Bose–Hubbard model on the dimerized chain at filling 1/2

Each site of the infinite dimerized chain (odd and even bonds alternate) holds any number of bosons, n = b†b. A site has 1 odd bond and 1 even bond.
H = −Σ_odd K_ij − ¼ Σ_even K_ij + Σ u_i, with K_ij = b_i†b_j + h.c. and u = 4n(n − 1).
Bound e, the lowest energy per site at mean density ⟨n⟩ = 1/2.

Bounds and percentage ranges are rounded outwards (lower ends down, upper ends up). Gaps and other percentages come from the printed numbers.

Anderson's bound writes H as a sum of overlapping cluster Hamiltonians h, each at least its lowest level. Single bonds need no chemical potential here. Each h conserves N = Σ n, so small N can be diagonalized (levels at or near the minimum are rounded down, to certified floors). For the tail of large N, h is bounded by a sum of one-site floors, since ±K_ij ≤ n_i + n_j.
An odd bond has h = −K₁₂ + 0.8(u₁ + u₂). On |1, 1⟩, |2, 0⟩ (symmetrized) it is [0, −2; −2, 6.4]. For N = 0…2 the lowest levels are 0, −1.000001, −0.57359. For whole n the floor is 3.2n² − 4.2n ≥ 5n − 6 on each end, so h ≥ 5N − 12, which is at least 3 from N = 3 on.
An even bond has 1/4 times the h of an odd bond.
So e ≥ 1/2 × (−1.000001) + 1/2 × (−0.250001) ≥ −0.62501.

For the star of bonds around a site, let h be 0.52u + 0.2n at the centre, plus 0.27u + 0.18n − 0.5K for its odd neighbour, plus 0.21u + 0.01n − 0.125K for its even neighbour. For N = 0…3 the lowest levels are 0, −0.33294, −0.336882, 0.04716. For whole n the floor is 2.08n² − 2.505n ≥ 2n − 2.425 on the centre, 1.08n² − 1.4n ≥ 2n − 2.48 on one tip and 0.84n² − 0.955n ≥ 2n − 2.55 on one tip, so h ≥ 2N − 7.455, which is at least 0.545 from N = 4 on. The stars add up to H with u replaced by u + 0.39n, so e ≥ −0.195 − 0.336882 ≥ −0.53189.

Trial states bound e from above. The best Gutzwiller product of one-site states that was found has probabilities P(0), P(1), … ≈ 0.507, 0.487, 0.006, <0.001, … with |⟨b⟩| = 0.58. From its unrounded amplitudes, on-site energy 0.05101 and hopping −0.41446 give e ≤ −0.36345. Products of clusters of 2 sites, holding all the odd bonds, give −0.49999. Matrix-product states of bond dimension 2, 4, 8 and 12 give −0.50795, −0.51698, −0.51701 and −0.51702.

In the table, a cluster's bonds first have equal weights within a class, each with its share of its ends. Then each u, n and bond gets its own weight. The chemical potential is optimized for every entry. Sectors up to the listed N are certified one by one, on symmetric states, which hold the lowest level by Perron–Frobenius. Gaps from the reweighted bounds to −0.51702 are relative to T = 0.526, the size of the hopping energy in the matrix-product state.
clusters | sites | N ≤ | states in the largest sector | e ≥ (equal) | e ≥ (reweighted) | gap | seconds
bonds | 2, 2 | 24 | 13 | −0.62501 | −0.62501 | 21% | 0.2
stars | 3 | 5 | 21 | −0.53166 | −0.52990 | 2.4% | 0.1
4 consecutive sites | 4, 4 | 6 | 44 | −0.53777 | −0.52933 | 2.3% | 0.2
5 consecutive sites | 5 | 8 | 495 | −0.52453 | −0.51979 | 0.53% | 0.6
6 consecutive sites | 6, 6 | 9 | 1001 | −0.52565 | −0.51965 | 0.50% | 1
7 consecutive sites | 7 | 10 | 8008 | −0.52204 | −0.51784 | 0.16% | 3
8 consecutive sites | 8, 8 | 11 | 15912 | −0.52206 | −0.51778 | 0.14% | 7

Once averaged over the lattice's symmetries, a state has the same ⟨n⟩, ⟨u⟩ and ⟨K⟩ throughout each class, and reweighting exploits that. The optimum of the equally weighted 8 consecutive sites has these uncertified averages:
part | averages | its best share of the class's u or K
α: 2 sites of degree 1 | ⟨n⟩ = 0.51, ⟨u⟩ = 0.002 | <0.01
β: 2 sites of degree 2 | ⟨n⟩ = 0.49, ⟨u⟩ = 0.008 | 0.01
γ: 2 sites of degree 2 | ⟨n⟩ = 0.50, ⟨u⟩ = 0.008 | 0.03
δ: 2 sites of degree 2 | ⟨n⟩ = 0.50, ⟨u⟩ = 0.009 | 0.04
2 odd bonds α–β | ⟨K⟩ = 0.99 | <0.01
2 even bonds β–γ | ⟨K⟩ = 0.27 | 0.05
2 odd bonds γ–δ | ⟨K⟩ = 0.98 | 0.09
1 even bond δ–δ | ⟨K⟩ = 0.27 | 0.04
ε: 2 sites of degree 1 | ⟨n⟩ = 0.48, ⟨u⟩ = 0.036 | 0.05
ζ: 2 sites of degree 2 | ⟨n⟩ = 0.51, ⟨u⟩ = 0.018 | 0.17
η: 2 sites of degree 2 | ⟨n⟩ = 0.50, ⟨u⟩ = 0.015 | 0.28
κ: 2 sites of degree 2 | ⟨n⟩ = 0.50, ⟨u⟩ = 0.012 | 0.42
2 even bonds ε–ζ | ⟨K⟩ = 0.50 | 0.21
2 odd bonds ζ–η | ⟨K⟩ = 0.96 | 0.45
2 even bonds η–κ | ⟨K⟩ = 0.32 | 0.70
1 odd bond κ–κ | ⟨K⟩ = 0.98 | 0.46
After reweighting, ⟨u⟩ = 0.001 to 0.010 on sites, ⟨K⟩ = 0.98 on odd bonds and ⟨K⟩ = 0.29 on even bonds. Leaving the weights of n, of u or of the bonds unoptimized gives −0.51860, −0.51960 or −0.52093. With all weights free, also making equivalent sites agree on every P(n) up to n = 4 gives −0.51777. Thus −0.51777 ≤ e ≤ −0.51702, and the Gutzwiller bound is too high by 29% to 30% of T.

With the hopping scaled by s, using reweighted 7 consecutive sites:
s | e ≥ | Gutzwiller e ≤ | its largest |⟨b⟩|
1/4 | −0.12764 | −0.08123 | 0.52
1/2 | −0.25650 | −0.16884 | 0.54
3/4 | −0.38657 | −0.26294 | 0.56
5/4 | −0.65029 | −0.47004 | 0.59
3/2 | −0.78390 | −0.58224 | 0.61
2 | −1.05450 | −0.82113 | 0.63
As e is concave in s, the true hopping energy at s = 1 is at least (−0.65029 + 0.51702)/0.25 = −0.53308 and at most (−0.51702 + 0.38657)/0.25 = −0.5218.